BC¹⁰⁺ at a bond length of 1.5, lowest δ state: bounding the mean inverse distance from the nucleus of charge 5 from both sides by a moment bootstrap

An electron moves around two fixed nuclei on the z axis: A, of charge 6, at z = −0.75, and B, of charge 5, at z = 0.75. Its distances are a from A and b from B. E is the lowest level with angular momentum 2 about the z axis. In atomic units, without the constant Coulomb energy between A and B,
  H = −∇²/2 + V, with V = −6/a − 5/b.
Take it as known from a trial state that E ≤ −4.82777. The trial state's other means are not bounds, however. The task is to bound the mean inverse distance from the nucleus of charge 5 in the exact state, without a basis set.

Use the prolate spheroidal coordinates λ = 2(a + b)/3 and μ = 2(a − b)/3, and let p = λ² − μ², so that λ ≥ 1, −1 ≤ μ ≤ 1 and V = 4μ/(3p) − 44λ/(3p). The lowest state is unique and has no nodes beyond those that its symmetry forces, so it is χ times a function of λ and μ, where χ = (x + iy)². As ∇²χ = 0, ∇²(χf) = χΔf, where Δf = ∇²f + 2∇χ·∇f/χ. Then
  |∇λ|² = 16(λ² − 1)/(9p), |∇μ|² = 16(1 − μ²)/(9p), ∇λ·∇μ = 0, Δλ = 32λ/(3p), Δμ = −32μ/(3p).
The quantity to bound is the mean of O = 4λ/(3p) + 4μ/(3p). In the trial state, which comes from a large variational calculation, this mean is about 0.678 (computed).

Let ψ be the lowest state, ⟨X⟩ the mean of X with weight |ψ|², and g = ∇ ln(ψ/χ). For any function f, ⟨f(H − E)⟩ = 0, which after integrating by parts reads
  ⟨f|g|²/2 + f(V − E) − Δf/4⟩ = 0.
For any vector field Y, integrating by parts gives
  ⟨Y·g + div Y/2⟩ = 0,
where div includes the weight |χ|², so that div(h∇v) = ∇h·∇v + hΔv. Here Y and ∇f must stay bounded near the charges, have no jumps, and grow at most like a power, so that no boundary term is left. The bootstrap keeps a few of these identities, forgets that they come from a wave function, and allows any probability distribution of the configuration and of g that satisfies them. The bound is the most extreme mean of any allowed distribution. An identity that this distribution already satisfies can't improve it alone. One that it violates may not either, if other distributions tie with it. To prove a bound, add the identities with multipliers, so that f and Y become sums. Completing the square in g gives
  ⟨f(V − E) − Δf/4 + div Y/2 − |Y|²/(2f)⟩ ≤ 0, provided that f ≥ 0.
As f ≥ 0, this stays true with E raised to −4.82777. Call the function in these brackets U. Then if O + U ≥ C everywhere, ⟨O⟩ ≥ C, and if O − U ≤ C everywhere, ⟨O⟩ ≤ C. “Proved” means that this was verified rigorously for all configurations by Bernstein subdivision. Proved bounds are rounded outwards. Limits are for ε → 0⁺, and a vanishing probability can still add to a mean that is large there. The distributions are rounded, so they meet even the kept identities only to within about 3% of their terms.

Each round scans a list of 26 simple identities for single additions, taking each f with its matching Y. It also looks for groups, by adding all the identities up to some degree and, if they gain, dropping the least useful in turn. It sets aside additions that gain too little, are numerically doubtful, or would bring more than 6 new identities or 14 in all. Of the rest it keeps the one with the largest estimate of ln(old gap/new gap)/(n + 1), even if another has a better bound. Here n is the number of identities added, and the gap is to the trial state's mean of O. Any other additions shown are picked afterwards, and only if their bounds are worse and don't nearly tie. The tests on the distributions also come afterwards, and play no part in the choice.

First the lower bound. Start with (1) and (2):
  (1) f = 1: ⟨|g|²⟩/2 + 4⟨μ/p⟩/3 − 44⟨λ/p⟩/3 − E = 0.
  (2) Y = ∇λ: ⟨∇λ·g⟩ + 16⟨λ/p⟩/3 = 0.
These alone give nothing beyond the range of O itself (computed).

Round 1. Some of the candidate identities:
  (3) Y = ∇μ: ⟨∇μ·g⟩ − 16⟨μ/p⟩/3 = 0.
  (4) f = λ: ⟨λ|g|²⟩/2 − 8⟨λ/p⟩/3 − 44⟨λ²/p⟩/3 + 4⟨λμ/p⟩/3 − E⟨λ⟩ = 0.
  (5) Y = λ∇λ: ⟨λ∇λ·g⟩ + 56⟨λ²/p⟩/9 − 8⟨1/p⟩/9 = 0.
  (6) Y = λ∇μ: ⟨λ∇μ·g⟩ − 16⟨λμ/p⟩/3 = 0.
Adding identities to those kept so far would give (computed):
  (3): ⟨O⟩ ≥ 0.57
  (4) and (5): ⟨O⟩ ≥ 0.35
  (6): ⟨O⟩ ≥ 0.16
Keep (3). With f = 0.2 and Y = 0.3∇λ + 0.3∇μ, ⟨O⟩ ≥ 0.565 is proved.
The allowed distribution with the smallest ⟨O⟩ is about this one (computed), which no wave function has:
  probability 0.773 at λ = 3, μ = −1 (on the axis, 1.5 from A), with g = −1.5∇λ − 1.5∇μ
  probability 0.17 at λ = 3, μ = 0 (in the midplane), with g = −1.5∇λ − 1.5∇μ
  probability 0.057 at λ = 1, μ = 0 (between A and B, in the midplane), with g = −1.5∇λ − 1.5∇μ
  probability 0.12ε at λ = 1 + ε, μ = 1 (at B), with g = −1.5∇λ − 1.5∇μ

Round 2. Some of the candidate identities, tested on this distribution with E = −4.82777:
  (7) Y = μ∇μ: ⟨μ∇μ·g⟩ + 8⟨1/p⟩/9 − 56⟨μ²/p⟩/9 = 0.
    Here the left side is 0 + 0.207 − 0.975 ≈ −0.768.
  (8) f = μ: ⟨μ|g|²⟩/2 + 8⟨μ/p⟩/3 − 44⟨λμ/p⟩/3 + 4⟨μ²/p⟩/3 − E⟨μ⟩ = 0.
    Here the left side is −1.55 − 0.10 + 3.37 + 0.21 − 3.73 ≈ −1.80.
  (9) Y = μ∇λ: ⟨μ∇λ·g⟩ + 16⟨λμ/p⟩/3 = 0.
    Here the left side is 2.06 − 1.23 ≈ 0.83.
  (4) as above.
    Here the left side is 5.8 − 1.2 − 17.0 − 0.3 + 13.9 ≈ 1.2.
  (5) as above.
    Here the left side is −7.39 + 7.20 − 0.21 ≈ −0.40.
  (6) as above.
    Here the left side is −0.30 + 1.23 ≈ 0.93.
Adding identities to those kept so far would give (computed):
  (7): ⟨O⟩ ≥ 0.596
  (4), (5), (6), (7), (8) and (9): ⟨O⟩ ≥ 0.647
  (6): no gain (meaning under about 1% of what is left to gain)
  (8) and (9): no gain
  (9): no gain
Keep (4), (5), (6), (7), (8) and (9). Leaving one of them out would give, for example (computed):
  (4), (5), (7), (8) and (9) alone: ⟨O⟩ ≥ 0.635
  (4), (6), (7), (8) and (9) alone: ⟨O⟩ ≥ 0.616
With f = 0.426 + 0.172λ − 0.195μ and Y = (0.78 + 0.4λ − 0.5μ)∇λ + (−0.17 + 0.3λ − 0.57μ)∇μ, ⟨O⟩ ≥ 0.645 is proved.
The allowed distribution with the smallest ⟨O⟩ is about this one (computed), which no wave function has:
  probability 0.536 at λ = 1.67, μ = −0.23 (1.1 from A), with g = −2.06∇λ − 0.61∇μ
  probability 0.31 at λ = 2.4, μ = 0.43 (1.5 from B), with g = −2.02∇λ − 0.4∇μ
  probability 0.14 at λ = 2.65, μ = −1 (on the axis, 1.2 from A), with g = −2.17∇λ − 1.11∇μ
  probability 0.014 at λ = 2.2, μ = 0.3 (1.4 from B), with g = −2.02∇λ − 0.43∇μ
  probability 0.069ε at λ = 1/ε + 1, μ = 0 (far away, in the midplane), with g = −2.33∇λ − 1.74∇μ

Round 3. Some of the candidate identities, tested on this distribution with E = −4.82777:
  (10) Y = λμ∇μ: ⟨λμ∇μ·g⟩ + 8⟨λ/p⟩/9 − 56⟨λμ²/p⟩/9 = 0.
    Here the left side is 0.043 + 0.470 − 0.648 ≈ −0.135.
  (11) Y = μ²∇λ: ⟨μ²∇λ·g⟩ + 16⟨λμ²/p⟩/3 = 0.
    Here the left side is −0.787 + 0.556 ≈ −0.231.
  (12) f = λμ: ⟨λμ|g|²⟩/2 + 4⟨λμ²/p⟩/3 − 44⟨λ²μ/p⟩/3 − E⟨λμ⟩ = 0.
    Here the left side is −1.06 + 0.14 + 2.15 − 1.20 ≈ 0.03.
  (13) Y = λμ∇λ: ⟨λμ∇λ·g⟩ + 56⟨λ²μ/p⟩/9 − 8⟨μ/p⟩/9 = 0.
    Here the left side is 0.916 − 0.914 + 0.039 ≈ 0.041.
  (14) Y = λ²∇μ: ⟨λ²∇μ·g⟩ − 16⟨λ²μ/p⟩/3 = 0.
    Here the left side is −0.757 + 0.784 ≈ 0.027.
Adding identities to those kept so far would give (computed):
  (10): ⟨O⟩ ≥ 0.664
  (11): ⟨O⟩ ≥ 0.662
  (12) and (13): ⟨O⟩ ≥ 0.649
  (13): no gain
  (14): no gain
Keep (10). With f = 0.3416 + 0.335λ − 0.151μ and Y = (0.619 + 0.78λ − 0.36μ)∇λ + (0.136 + 0.2λ − 0.25μ − 0.23λμ)∇μ, ⟨O⟩ ≥ 0.6637 is proved.
The allowed distribution with the smallest ⟨O⟩ is about this one (computed), which no wave function has:
  probability 0.54 at λ = 2.12, μ = −0.48 (1.2 from A), with g = −2.18∇λ − 0.813∇μ
  probability 0.36 at λ = 1.58, μ = 0.15 (1.1 from B), with g = −2.12∇λ − 0.42∇μ
  probability 0.1 at λ = 3.1, μ = 0.7 (1.8 from B), with g = −2.19∇λ − 0.064∇μ
  probability 0.025ε at λ = 1, μ = ε − 1 (at A), with g = −2.13∇λ − 0.986∇μ

Round 4. Some of the candidate identities, tested on this distribution with E = −4.82777:
  (15) Y = μ²∇μ: ⟨μ²∇μ·g⟩ + 16⟨μ/p⟩/9 − 64⟨μ³/p⟩/9 = 0.
    Here the left side is −0.035 − 0.078 + 0.158 ≈ 0.045.
  (13) as above.
    Here the left side is 0.753 − 0.980 + 0.039 ≈ −0.188.
  (12) as above.
    Here the left side is −0.88 + 0.13 + 2.31 − 1.19 ≈ 0.37.
Adding identities to those kept so far would give (computed):
  (15): ⟨O⟩ ≥ 0.6686
  (13): no gain
  (12) and (13): ⟨O⟩ ≥ 0.6658
Keep (15). With f = 0.301 + 0.2833λ − 0.387μ and Y = (0.52 + 0.66λ − 0.9μ)∇λ + (−0.145 + 0.27λ − 0.27μ − 0.2λμ + 0.2μ²)∇μ, ⟨O⟩ ≥ 0.6682 is proved.

Now the upper bound. Start with (1) and (2).
With f = 0.6 and Y = 2∇λ, ⟨O⟩ ≤ 3.1 is proved.
The allowed distribution with the largest ⟨O⟩ is about this one (computed), which no wave function has:
  probability 1 at λ = 1/ε + 1, μ = 0 (far away, in the midplane), with g = −3.33∇λ
  probability 2.3ε at λ = 1 + ε, μ = 1 (at B), with g = −3.33∇λ

Round 1. Some of the candidate identities, tested on this distribution with E = −4.82777:
  (6) as above.
    Here the left side is 0 − 6.13 ≈ −6.13.
  (7) as above.
    Here the left side is 0 + 1.02 − 7.16 ≈ −6.14.
  (3) as above.
    Here the left side is 0 − 6.13 ≈ −6.13.
  (8) as above.
    Here the left side is 0 + 3.1 − 16.9 + 1.5 + 0 ≈ −12.3.
  (9) as above.
    Here the left side is 0 + 6.13 ≈ 6.13.
Adding identities to those kept so far would give (computed):
  (6): ⟨O⟩ ≤ 2.24
  (7): ⟨O⟩ ≤ 0.78
  (3): ⟨O⟩ ≤ 1.87
  (8) and (9): ⟨O⟩ ≤ 2.29
Keep (7). With f = 1 and Y = 2.27∇λ − μ∇μ, ⟨O⟩ ≤ 0.786 is proved.
The allowed distribution with the largest ⟨O⟩ is about this one (computed), which no wave function has:
  probability 0.58 at λ = 1.86, μ = 0.43 (1.1 from B), with g = −2.27∇λ + 0.43∇μ
  probability 0.42 at λ = 1.86, μ = −0.43 (1.1 from A), with g = −2.27∇λ − 0.43∇μ

Round 2. Some of the candidate identities, tested on this distribution with E = −4.82777:
  (16) f = λ²: ⟨λ²|g|²⟩/2 + 8⟨1/p⟩/9 − 56⟨λ²/p⟩/9 − 44⟨λ³/p⟩/3 + 4⟨λ²μ/p⟩/3 − E⟨λ²⟩ = 0.
    Here the left side is 12.0 + 0.3 − 6.6 − 28.8 + 0.10 + 16.7 ≈ −6.3.
  (6) as above.
    Here the left side is 0.057 − 0.208 ≈ −0.151.
  (4) as above.
    Here the left side is 6.5 − 1.5 − 15.5 + 0.05 + 9.0 ≈ −1.5.
  (5) as above.
    Here the left side is −5.64 + 6.57 − 0.27 ≈ 0.66.
  (10) as above.
    Here the left side is 0.152 + 0.505 − 0.653 ≈ 0.004.
  (3) as above.
    Here the left side is 0.030 − 0.112 ≈ −0.082.
Adding identities to those kept so far would give (computed):
  (6): ⟨O⟩ ≤ 0.782
  (4) and (16): ⟨O⟩ ≤ 0.724
  (4) and (5): ⟨O⟩ ≤ 0.782
  (10): no gain
  (3): ⟨O⟩ ≤ 0.782
Keep (4) and (16). Leaving one of them out would give, for example (computed):
  (16) alone: no gain
  (4) alone: no gain
With f = 1.122 − 0.1λ + 0.014λ² and Y = 2.2∇λ − 0.98μ∇μ, ⟨O⟩ ≤ 0.726 is proved.
The allowed distribution with the largest ⟨O⟩ is about this one (computed), which no wave function has:
  probability 0.4 at λ = 2.66, μ = 0.36 (1.7 from B), with g = −2.3∇λ + 0.37∇μ
  probability 0.36 at λ = 1.54, μ = −0.45 (0.82 from A), with g = −2.2∇λ − 0.44∇μ
  probability 0.24 at λ = 1.71, μ = 0.43 (0.96 from B), with g = −2.22∇λ + 0.42∇μ

Round 3. Some of the candidate identities, tested on this distribution with E = −4.82777:
  (6) as above.
    Here the left side is 0.0194 − 0.0243 ≈ −0.0049.
  (8) as above.
    Here the left side is 0.466 − 0.043 − 0.067 + 0.076 + 0.411 ≈ 0.843.
  (9) as above.
    Here the left side is −0.400 + 0.024 ≈ −0.376.
  (5) as above.
    Here the left side is −6.31 + 6.58 − 0.28 ≈ −0.01.
  (11) as above.
    Here the left side is −0.489 + 0.530 ≈ 0.041.
  (3) as above.
    Here the left side is −0.0172 + 0.0868 ≈ 0.0696.
  (17) f = μ²: ⟨μ²|g|²⟩/2 − 8⟨1/p⟩/9 + 56⟨μ²/p⟩/9 − 44⟨λμ²/p⟩/3 + 4⟨μ³/p⟩/3 − E⟨μ²⟩ = 0.
    Here the left side is 0.56 − 0.28 + 0.36 − 1.46 − 0.007 + 0.82 ≈ −0.007.
Adding identities to those kept so far would give (computed):
  (6): no gain
  (3): ⟨O⟩ ≤ 0.719
  (5), (8), (9), (11) and (17): ⟨O⟩ ≤ 0.708
  (9): ⟨O⟩ ≤ 0.722
Keep (5), (8), (9), (11) and (17). Leaving one of them out would give, for example (computed):
  (5), (8), (9) and (11) alone: ⟨O⟩ ≤ 0.714
  (5), (8), (9) and (17) alone: ⟨O⟩ ≤ 0.717
With f = 1.256 − 0.242λ + 0.05μ + 0.018λ² + 0.09μ² and Y = (2.38 − 0.27λ + 0.09μ + 0.25μ²)∇λ − 0.78μ∇μ, ⟨O⟩ ≤ 0.71 is proved.

Round 4. Adding identities to those kept so far would give (computed):
  (3), (6), (14) and (15): ⟨O⟩ ≤ 0.6911
  (3): ⟨O⟩ ≤ 0.7029
  (6): ⟨O⟩ ≤ 0.7068
Keep (3), (6), (14) and (15). Leaving one of them out would give, for example (computed):
  (3), (6) and (15) alone: ⟨O⟩ ≤ 0.6944
  (3), (6) and (14) alone: ⟨O⟩ ≤ 0.7025
With f = 1.4991 − 0.27λ + 0.486μ + 0.021λ² + 0.065μ² and Y = (2.83 − 0.29λ + 1.05μ + 0.2μ²)∇λ + (0.84 − 0.5λ − 0.846μ + 0.1λ² − 0.4μ²)∇μ, ⟨O⟩ ≤ 0.6916 is proved.

Together, 0.6682 ≤ ⟨O⟩ ≤ 0.6916.